Choosing moments to bound the energy of the anion of 1,8-naphthyridine in the Pariser–Parr–Pople model

The neutral parent is C₈H₆N₂, with the SMILES c1cnc2ncccc2c1. Its 10 heavy atoms, numbered in that order, have one π orbital each, and the 11 bonds are 1–2–…–10, 1–10 and 4–9. The Hamiltonian is H = −t Σ hᵢⱼ + Σ εᵢnᵢ + U Σ nᵢ↑nᵢ↓ + Σ Vᵢⱼ(nᵢ − 1)(nⱼ − 1), where hᵢⱼ = Σσ (c†ᵢσ cⱼσ + h.c.) hops along a bond. Here t = 2.4 eV and U = 8 eV. The site energy εᵢ is −2 eV on nitrogens 3 and 5, and 0 elsewhere. The geometry is idealized as flat, with bonds of 1.4 Å and regular rings. The last sum has each pair of atoms once. At r Å apart, Vᵢⱼ is the screened form U/(2√(1 + 0.6117r²)) rounded to 0.01 eV, which at the shortest distances gives 2.70 eV at 1.40 Å, 1.87 eV at 2.42 Å and 1.66 eV at 2.80 Å.

E₀ is the lowest energy of this finite lattice model with 11 π electrons. Which of 11 families of constraints raise a lower bound on it most cheaply?

Bounds are rounded outwards (lower ones down, upper ones up). Unless stated otherwise, gaps and percentages come from the printed numbers.

The Hückel levels are −6.0570, −4.3516, −3.7245, −2.4000, −2.2597, 0.9120, 2.4000, 2.5116, 3.6993 and 5.2700 eV, so 11 free electrons leave an open shell, with one in the orbital at 0.9120 eV, at a total of −36.67 eV. With the interaction, the best determinant found gives E₀ ≤ −17.884 eV, and a Lanczos vector of spin 1/2 over 52,920 determinants gives E₀ ≤ −19.485 eV. Their difference, 1.601 eV, serves as the correlation energy.

A ground state chosen with total Sᶻ = ½ makes the matrix ⟨A†B⟩ positive semidefinite for A, B in any list of operators, and has ⟨A†(Σnᵢ − 11)⟩ = ⟨A†(Sᶻ − ½)⟩ = 0, so the least ⟨H⟩ under these conditions is a lower bound. The first list has 1, cᵢσ, nᵢ, nᵢ↑nᵢ↓, cᵢ↑cᵢ↓, the spins Sᵢ and their adjoints. Averaging over the symmetry (1↔7, 2↔6, 3↔5, 8↔10) leaves 331 unknown moments, and the bound is −28.937 eV. No state has the optimal moments found. They make atom 9 empty, single and double with probabilities p₀ = 0.000, p₁ = 1.000 and p₂ = 0.000, for which Cauchy–Schwarz limits √(⟨h₄₉⟩² + ⟨h₈₉⟩² + ⟨h₉,₁₀⟩²) to √(8p₁)(√p₀ + √p₂) = 0.00, yet they have √(1.049² + 1.103² + 1.103²) = 1.88.

At atom 4 the equations of motion are
  [c₄↑, H] = −2.4c₃↑ − 2.4c₅↑ − 2.4c₉↑ + 8n₄↓c₄↑ + φc₄↑,
  [n₄↓c₄↑, H] = 8n₄↓c₄↑ + φn₄↓c₄↑ − 2.4(n₄↓c₃↑ − S⁻₄c₃↓ + c†₃↓c₄↑c₄↓) − 2.4(n₄↓c₅↑ − S⁻₄c₅↓ + c†₅↓c₄↑c₄↓) − 2.4(n₄↓c₉↑ − S⁻₄c₉↓ + c†₉↓c₄↑c₄↓),
where φ = 2.7(n₃ − 1) + 2.7(n₅ − 1) + 2.7(n₉ − 1) + 1.87(n₂ − 1) + … is the potential of the other atoms.
They suggest some of these 11 candidates, each taken together with adjoints, spin-rotated images and i ↔ j:
- Hubbard operators: nᵢ↓cᵢ↑ on the 10 atoms
- bond hops: c†ᵢσ cⱼσ′ on the 11 bonds
- bond pairs: cᵢσ cⱼσ′ on the 11 bonds
- spin-dressed electrons: Sᶻᵢcⱼ↑ + S⁻ᵢcⱼ↓ on the 11 bonds
- charge-dressed electrons: nᵢcⱼ↑ on the 11 bonds
- pair-dressed holes: c†ⱼ↓cᵢ↑cᵢ↓ on the 11 bonds
- spin-3/2 operators: S⁺ᵢcⱼ↓ on the 11 bonds
- distant spin dressings: Sᶻᵢcₖ↑ + S⁻ᵢcₖ↓ on the 14 pairs i, k two bonds apart
- two-site density matrices: ρ ⪰ 0 on the 11 bonds
- three-site density matrices: ρ ⪰ 0 on the 14 connected triples
- stationarity conditions: ⟨[H, A†B]⟩ = 0, true of any eigenstate, for A and B of the form cᵢ↑ or nᵢ↓cᵢ↑

Each round tries every candidate left. The table gives the share of the remaining gap that it closes, and in brackets the moments that it adds. Of those that close at least 2% and a third of the round's largest share, the best per added moment is kept. A row ends when its family is kept, and too large means over 3500 moments. We stop after five rounds. Figures for sets whose bounds aren't printed use unrounded values.

candidate | round 1 | round 2 | round 3 | round 4 | round 5
Hubbard operators | 72% (142) | 68% (106)
bond hops | 77% (691) | 68% (667) | 30% (667) | 15% (623) | 20% (559)
bond pairs | 36% (287) | 21% (263) | 0% (263) | 0.2% (247) | 0% (225)
spin-dressed electrons | <0.1% (450) | 31% (414) | 25% (590) | 34% (944)
charge-dressed electrons | 37% (430) | 18% (394) | 32% (570)
pair-dressed holes | 34% (404) | 18% (380) | 5% (556) | 20% (894) | 19% (1236)
spin-3/2 operators | <0.1% (666) | 6% (636) | 4% (812) | 4% (1166) | 6% (1372)
distant spin dressings | <0.1% (642) | 9% (642) | 10% (804) | 12% (1314) | too large
two-site density matrices | 29% (36)
three-site density matrices | 65% (1262) | 51% (1226) | 24% (1182) | 18% (1022) | 12% (816)
stationarity conditions | 0% (176) | 0% (176) | 0% (176) | 0% (176) | 0% (176)

round | added | moments | largest block | seconds for the kept set | E₀ ≥ | gap/correlation energy
1 | two-site density matrices | 367 | 17 | 0.5 | −26.205 | 420%
2 | Hubbard operators | 473 | 17 | 0.6 | −21.663 | 136%
3 | charge-dressed electrons | 1043 | 24 | 1.2 | −20.973 | 93%
4 | spin-dressed electrons | 1987 | 36 | 8.7 | −20.467 | 61%
5 | bond hops | 2546 | 41 | 15 | −20.267 | 49%

The spin-dressed electrons work together with the two-site density matrices: they raise the bound by 0.004 eV in round 1, but by 2.082 eV in round 2. Once the Hubbard operators are in, the gain from bond hops falls from 4.540 eV to 0.664 eV. Leaving one family out of the final set multiplies its gap by 1.01 (two-site density matrices), 1.78 (Hubbard operators), 1.30 (charge-dressed electrons), 1.62 (spin-dressed electrons) and 1.26 (bond hops).

Here are some uncertified moments of the optima found, beside the symmetry-averaged trial state's. Some spin correlations are left out.

moment | round 1 | round 2 | round 5 | trial state
⟨n₁⟩ | 1.036 | 1.070 | 1.080 | 1.074
⟨n₂⟩ | 1.038 | 1.037 | 1.034 | 1.025
⟨n₃⟩ | 1.335 | 1.299 | 1.303 | 1.342
⟨n₄⟩ | 1.007 | 0.985 | 0.962 | 0.923
⟨n₈⟩ | 1.070 | 1.079 | 1.085 | 1.093
⟨n₁↑n₁↓⟩ | 0.112 | 0.193 | 0.205 | 0.217
⟨n₂↑n₂↓⟩ | 0.111 | 0.177 | 0.179 | 0.187
⟨n₃↑n₃↓⟩ | 0.356 | 0.345 | 0.357 | 0.402
⟨n₄↑n₄↓⟩ | 0.072 | 0.176 | 0.166 | 0.162
⟨n₈↑n₈↓⟩ | 0.116 | 0.182 | 0.196 | 0.217
⟨h₁₂⟩ | 1.340 | 1.254 | 1.245 | 1.305
⟨h₁,₁₀⟩ | 1.282 | 1.184 | 1.156 | 1.151
⟨h₂₃⟩ | 1.166 | 1.124 | 1.103 | 1.069
⟨h₃₄⟩ | 1.050 | 1.064 | 1.058 | 1.073
⟨h₄₉⟩ | 1.117 | 0.945 | 0.948 | 0.969
⟨S₁·S₂⟩ | – | – | −0.274 | −0.269
⟨S₁·S₁₀⟩ | – | – | −0.242 | −0.209
⟨S₂·S₃⟩ | – | – | −0.194 | −0.155
⟨S₃·S₄⟩ | – | – | −0.175 | −0.156

The mean occupations per one-electron orbital, each rounded on its own, are:

level | round 1 | round 2 | round 5 | trial state
−6.0570 | 1.991 | 1.982 | 1.968 | 1.966
−4.3516 | 1.992 | 1.955 | 1.947 | 1.947
−3.7245 | 1.997 | 1.964 | 1.948 | 1.944
−2.4000 | 1.987 | 1.936 | 1.915 | 1.925
−2.2597 | 1.994 | 1.884 | 1.884 | 1.939
0.9120 | 1.009 | 0.839 | 0.909 | 1.006
2.4000 | 0.002 | 0.229 | 0.209 | 0.084
2.5116 | 0.022 | 0.136 | 0.114 | 0.076
3.6993 | 0.005 | 0.051 | 0.070 | 0.070
5.2700 | 0.002 | 0.024 | 0.036 | 0.043

With the multipliers checked in interval arithmetic, the families kept give −20.267 ≤ E₀ ≤ −19.485 eV.